Bound states of a waveguide junction with three leads

· · · A · · · ·
· · · B · · ↑ ·
· · · C D E F ·
· · G H · · I ·
· J K L M · N →
← O · · P · · ·

The lettered columns are 4, 3, 5, 5, 5 and 5 wide, and the rows, from the top, 4, 4, 5, 4, 3 and 4 high. Each arrow continues its row or column to infinity. With hard walls, bound the eigenvalues λₙ of −∇² below the continuum.

Bounds are rounded outwards (lower ones down, upper ones up). Gaps and binding energies come from the printed numbers.

The leads are 3, 4 and 5 wide, so the continuum's edge is π²/25 = 0.3947842. Hersch's method gives each shared border its own number p, and adds p∫ψ² over that border to the energy on one side and −p∫ψ² on the other, which changes nothing in total. Each piece then separates into intervals with these Robin coefficients at their ends (∞ at walls), and λ₁ is at least the lowest piece's level. The table gives each interval's two coefficients and its ground state, with rounded constants and coordinates measured within the piece, and adds up the exact levels, each rounded down.

piece | x ends: ground state | y ends: ground state | level ≥
A | (∞, ∞): sin(πx/5) | (−0.43, ∞): sinh(0.395(4−y)) | 0.394 − 0.157 = 0.237
B | (∞, ∞): sin(πx/5) | (−0.39, 0.43): sinh(0.388(4−y) + 1.5) | 0.394 − 0.151 = 0.243
C | (∞, 0.39): sin(0.456x) | (−0.05, 0.39): sin(0.174(5−y) + 0.42) | 0.207 + 0.030 = 0.237
D | (−0.39, 0.37): cosh(0.390(5−x) + 1.8) | (∞, ∞): sin(πy/5) | −0.153 + 0.394 = 0.241
E | (−0.37, −0.06): cosh(0.391(5−x) − 0.15) | (∞, ∞): sin(πy/5) | −0.153 + 0.394 = 0.241
F | (0.06, ∞): sin(0.348(5−x)) | (0.39, 0.4): cos(0.343y − 0.85) | 0.121 + 0.117 = 0.238
G | (∞, −0.31): sin(0.152x) | (0.15, ∞): sin(0.470(4−y)) | 0.023 + 0.220 = 0.243
H | (0.31, ∞): sin(0.437(5−x)) | (0.15, 0.05): cos(0.212y − 0.62) | 0.191 + 0.044 = 0.235
I | (∞, ∞): sin(πx/5) | (0.37, −0.39): cosh(0.391y + 1.8) | 0.394 − 0.153 = 0.241
J | (∞, −0.51): sinh(0.490x) | (0.38, ∞): sin(0.691(3−y)) | −0.241 + 0.477 = 0.236
K | (0.51, −0.07): sin(0.276x + 0.50) | (∞, −0.15): sin(0.405y) | 0.075 + 0.164 = 0.239
L | (0.07, 0.51): sin(0.268(5−x) + 0.48) | (∞, −0.15): sin(0.405y) | 0.072 + 0.164 = 0.236
M | (−0.51, ∞): sinh(0.503(5−x)) | (0.43, ∞): sin(0.706(3−y)) | −0.254 + 0.498 = 0.244
N | (∞, 0.93): sin(0.525x) | (∞, −0.37): sinh(0.194y) | 0.276 − 0.038 = 0.238
O | (0.62, ∞): sin(0.594(4−x)) | (∞, −0.38): sinh(0.329y) | 0.353 − 0.109 = 0.244
P | (∞, ∞): sin(πx/5) | (∞, −0.43): sinh(0.395y) | 0.394 − 0.157 = 0.237

The lead at O, with p = −0.62, has π²/16 − 0.62² ≥ 0.232, the lead at N, with p = −0.93, has π²/9 − 0.93² ≥ 0.231 and the lead at F, with p = −0.4, has π²/25 − 0.4² ≥ 0.234. So λ₁ ≥ 0.231.

Cutting off a lead 1.5 widths down with a Robin wall of coefficient κ leaves a tail that costs at least its threshold minus κ². So λₙ is at least the smaller of that and the cut region's n-th level, which finite elements bound by Lehmann–Goerisch. The same functions, with tails that decay at the rate κ, give upper bounds. Binding is the edge minus the upper bound.

n | widest lead's κ | lower | upper | binding/edge | gap/binding
1 | 0.343 | 0.277037 | 0.277051 | 29.8% | 0.012%
2 | 0.2771 | 0.317921 | 0.317938 | 19.5% | 0.022%
3 | 0.2011 | 0.354303 | 0.354309 | 10.3% | 0.015%

Neumann cuts at the arrows' tails (Robin ones in narrower leads) leave level 4 at or above 0.4696, so exactly three levels lie below the edge. The maps give the trial probabilities in percent (uncertified), with the sign of ψ, or ± where both signs matter.

n = 1, with under 1% in the leads:
 ·  · <1  ·  ·  ·
 ·  ·  3  ·  ·  ·
 ·  · 27  5 <1 <1
 ·  8 41  ·  · <1
<1  4 12 <1  · <1
<1  ·  · <1  ·  ·

n = 2, with 11% in the leads:
  ·   ·  <1   ·   ·   ·
  ·   ·  <1   ·   ·   ·
  ·   ·  <1  +1 +17 +60
  ·  <1  <1   ·   · +10
 <1  <1  <1  <1   ·  +1
 <1   ·   ·  <1   ·   ·

n = 3, with under 1% in the leads:
  ·   ·  +1   ·   ·   ·
  ·   · +11   ·   ·   ·
  ·   · +37 +15  +1  −1
  ·  −6 −14   ·   ·  <1
 <1  −4 −10  <1   ·  <1
 <1   ·   ·  <1   ·   ·